Ground-state energy of a 2:1 mixture of parallel dipoles with Z = 1 and 26 in 2 dimensions

Classical parallel dipoles of the species P and Q, with moments Z = 1 and 26, fill a plane in the proportions 2:1. The pair energy is Z_i Z_j/r³. The dipoles are normal to the plane, and there is one per unit area on average. Bound E₀, the infimum of the energy per formula unit P₂Q over all periodic arrangements, with any cell.

Bounds are rounded outwards (lower ones down, upper ones up). Gaps and other differences come from the printed bounds.

Write 1/r³ = (2/√π) ∫ √τ exp(−τr²) dτ. Each Gaussian is nonnegative and so is its transform, so it contributes at least the larger of 0 and ½[(784/3)π/τ − 678], from the mean density and ΣZ² = 678. They cross at τ = (392/1017)π. Integrating gives Onsager's smearing bound, E₀ ≥ (4π/3) × 678 × (392/1017)^(3/2) ≥ 679.6.

A crystal with the energy ε per particle at density 1 has ερ^(3/2) at density ρ. Coexisting crystals at equal pressure then have the mean energy ⟨ε^(2/5)⟩^(5/2), so the table gives ε^(2/5). It has the pure crystals and the best compounds tried (overall or for this composition), whose free parameters are tuned within a range.
formula | structure type | if unmixed | change | value, at most
P | triangular | – | – | 1.816362
Q | triangular | – | – | 24.613934
PQ | checkerboard | 13.215148 | −0.15 | 13.060725
P₂Q | centred honeycomb | 9.415553 | −0.21 | 9.201413
P₂Q | double rows (b/a = 2) | 9.415553 | −0.21 | 9.203877
P₂Q | snub square | 9.415553 | −0.079 | 9.336553
P₃Q | centred kagome | 7.515755 | −0.16 | 7.358213
P₄Q | squares in squares | 6.375876 | −0.22 | 6.158724
P₆Q | triangles in triangles | 5.073158 | −0.22 | 4.851673
The lowest combination with the right composition is P₂Q, with E ≤ 770.48. Here P₂Q is p6mm with a = 1.861, Q at (0, 0), P at (1/3, 2/3).

More generally, replace each pair energy by a smooth h_ij(r) that is no larger. If the matrix of Fourier transforms ĥ_ij(k) is positive semidefinite, the sum of h over all pairs and self-pairs is a sum of squares over k, so keeping k = 0 alone gives E₀ ≥ [Σ n_i n_j ĥ_ij(0)/3 − Σ n_i h_ii(0)]/2, where n = 2, 1. A semidefinite program takes h_ij as a Gaussian-smoothed pair energy plus a polynomial in r² times a Gaussian, and interval arithmetic verifies it. Its dual is the relaxed optimum, a set of neighbour shells (uncertified, and counted only above 0.02 neighbours) that no crystal need have. The table has the nearest shell of each kind of pair. Gaps are relative to the size of the upper bound.
method | P around P | Q around P | Q around Q | lower bound | gap | seconds (per Gaussian width)
Gaussians | – | – | – | 679.6 | 12% | –
degree 3 | 0.56 at 0.66 | 3.96 at 1.16 | – | 764.15 | 0.82% | 0.2
degree 7 | 0.6 at 0.68 | 3.22 at 1.11 | 4.94 at 1.81 | 768.94 | 0.20% | 0.3
degree 15 | 0.75 at 0.70 | 3.14 at 1.10 | 4.35 at 1.79 | 769.41 | 0.14% | 0.6
degree 25 | 0.75 at 0.70 | 3.14 at 1.10 | 4.35 at 1.79 | 769.42 | 0.14% | 1.9
So 769.42 ≤ E₀ ≤ 770.48. For comparison, P₂Q has 3 P around P at 1.07, 3 Q around P at 1.07 and 6 Q around Q at 1.86.

Do the species mix? For one species with Z = 1 at density 1, the same method proves an energy ε of at least 4.4463725 per particle. By scaling, a fully separated state, whatever its crystals, has E ≥ 3[Σ n (Z²ε)^(2/5)/3]^(5/2) ≥ 816.08, and the pure crystals above give E ≤ 816.09. The combination above is lower, so mixing saves between 45.6 and 46.67 per formula unit.